Seven quantum particles joined as a network of 12 bonds: bounds from springs

Seven distinguishable particles of mass 1 move in the three-dimensional continuum at zero total momentum. They are bonded along 12, 13, 14, 15, 16, 23, 24, 26, 27, 37, 47, 67, and H = Σpᵢ²/2mᵢ + Σ_bonds v(r), with ħ = 1. Bound the ground-state energy E for v = −1/r and v = r⁶.

Bounds are rounded outwards (lower ones down, upper ones up), and the constants in their formulas in the safe direction. Percentages come from the printed numbers.

If the kinetic energy is at least Σap², with each p conjugate to its bond, then E is at least the sum of the lowest levels e(a) of ap² + v. The naive split divides each particle's 1/2m equally among its bonds. Any springs kr²/2 on the bonds give a split that wastes nothing: if their ground state has ⟨r²⟩ = (3/2)D on a bond, then a = kD²/2 and p = Σₗ⟨rₗ·r⟩pₗ/⟨r²⟩ (optimized Hall–Post). In the tables D, a and e are rounded down in turn, and sums count each bond of a row. For k = 1 the normal modes' z = ω² solve (z − 3)²(z − 6)(z³ − 12z² + 40z − 28) = 0, and are 0.949, 3, 3, 4.52, 6, 6.53, so Σω = ΣD ≈ 11.57.
bonds | naive a | D | a
12 | 1/10 + 1/10 = 1/5 | 0.84252 | 0.35491
13, 14, 16 | 1/10 + 1/6 = 4/15 | 0.95525 | 0.45625
15 | 1/10 + 1/2 = 3/5 | 1.28677 | 0.82788
23, 24, 26 | 1/10 + 1/6 = 4/15 | 0.92923 | 0.43173
27 | 1/10 + 1/8 = 9/40 | 0.86204 | 0.37155
37, 47, 67 | 1/6 + 1/8 = 7/24 | 0.97477 | 0.47508

For v = −1/r, scaling gives e(a) = −0.25/a. The best springs obey k ∝ 1/D^(3/2), solved by iteration (0.06 s) and rounded.
bond | naive e | e at k = 1 | tuned k | D | a | e
12 | −1.2500 | −0.7045 | 1 | 0.9099 | 0.4139 | −0.6041
13 (×3) | −0.9375 | −0.5480 | 0.77 | 1.0805 | 0.4494 | −0.5563
15 | −0.4167 | −0.3020 | 0.18 | 2.8532 | 0.7326 | −0.3413
23 (×3) | −0.9375 | −0.5791 | 0.85 | 1.0140 | 0.4369 | −0.5723
27 | −1.1112 | −0.6729 | 0.98 | 0.9219 | 0.4164 | −0.6004
37 (×3) | −0.8572 | −0.5263 | 0.76 | 1.0922 | 0.4533 | −0.5516
Summing over bonds gives E ≥ −10.9745 (naive), −6.6396 (k = 1) and −6.5864 (tuned k). Parabolas α + 0.155 kr²/2 that touch v lie above it, so envelope theory gives Σα + (3/2)Σω ≤ −8.7723 + 14.8490 × √0.155, and E ≤ −2.9262. A Gaussian with variances sD has ⟨H⟩ ≤ 3.7123/s − 9.1098/√s, so E ≤ −5.5887 at s = 0.664. Write it as exp(−ρ²/4s). Any function of this hyperradius ρ sees at most −0.82496∇² − 37.012/ρ in 18 dimensions, the operator that reproduces those terms, so E ≤ −5.7458.
Thus −6.5864 ≤ E ≤ −5.7458. Relative to the best upper bound, the three splits fall short by 91%, 16% and 15%, and the envelope misses by 49%. Tuning the springs closes 6% of the gap left at k = 1.

For v = r⁶, scaling gives e(a) ≥ 4.33859 a^(3/4). The best springs obey k ∝ D², solved by iteration (0.06 s) and rounded.
bond | naive e | e at k = 1 | tuned k | D | a | e
12 | 1.297 | 1.9949 | 0.61 | 1.01946 | 0.31698 | 1.8328
13 (×3) | 1.609 | 2.4085 | 0.73 | 1.12080 | 0.45851 | 2.4174
15 | 2.957 | 3.7655 | 1 | 1.30459 | 0.85097 | 3.8440
23 (×3) | 1.609 | 2.3107 | 0.71 | 1.10504 | 0.43349 | 2.3178
27 | 1.417 | 2.0647 | 0.63 | 1.03749 | 0.33906 | 1.9277
37 (×3) | 1.721 | 2.4826 | 0.76 | 1.13685 | 0.49112 | 2.5453
Summing over bonds gives E ≥ 20.488 (naive), 29.4305 (k = 1) and 29.4460 (tuned k). Parabolas α + 4.81 kr²/2 that touch v lie below it, so envelope theory gives Σα + (3/2)Σω ≥ −10.954 + 14.970 × √4.81, and E ≥ 21.877. A Gaussian with variances sD has ⟨H⟩ ≤ 3.7427/s + 1793.1 s³, so E ≤ 30.727 at s = 0.162. Functions of its hyperradius see at most −0.83172∇² + 0.22641 ρ⁶ in 18 dimensions, so E ≤ 30.355.
Thus 29.4460 ≤ E ≤ 30.355. Relative to the best upper bound, the three splits fall short by 33%, 3.0% and 3.0%, and the envelope misses by 28%. Tuning the springs closes 2% of the gap left at k = 1.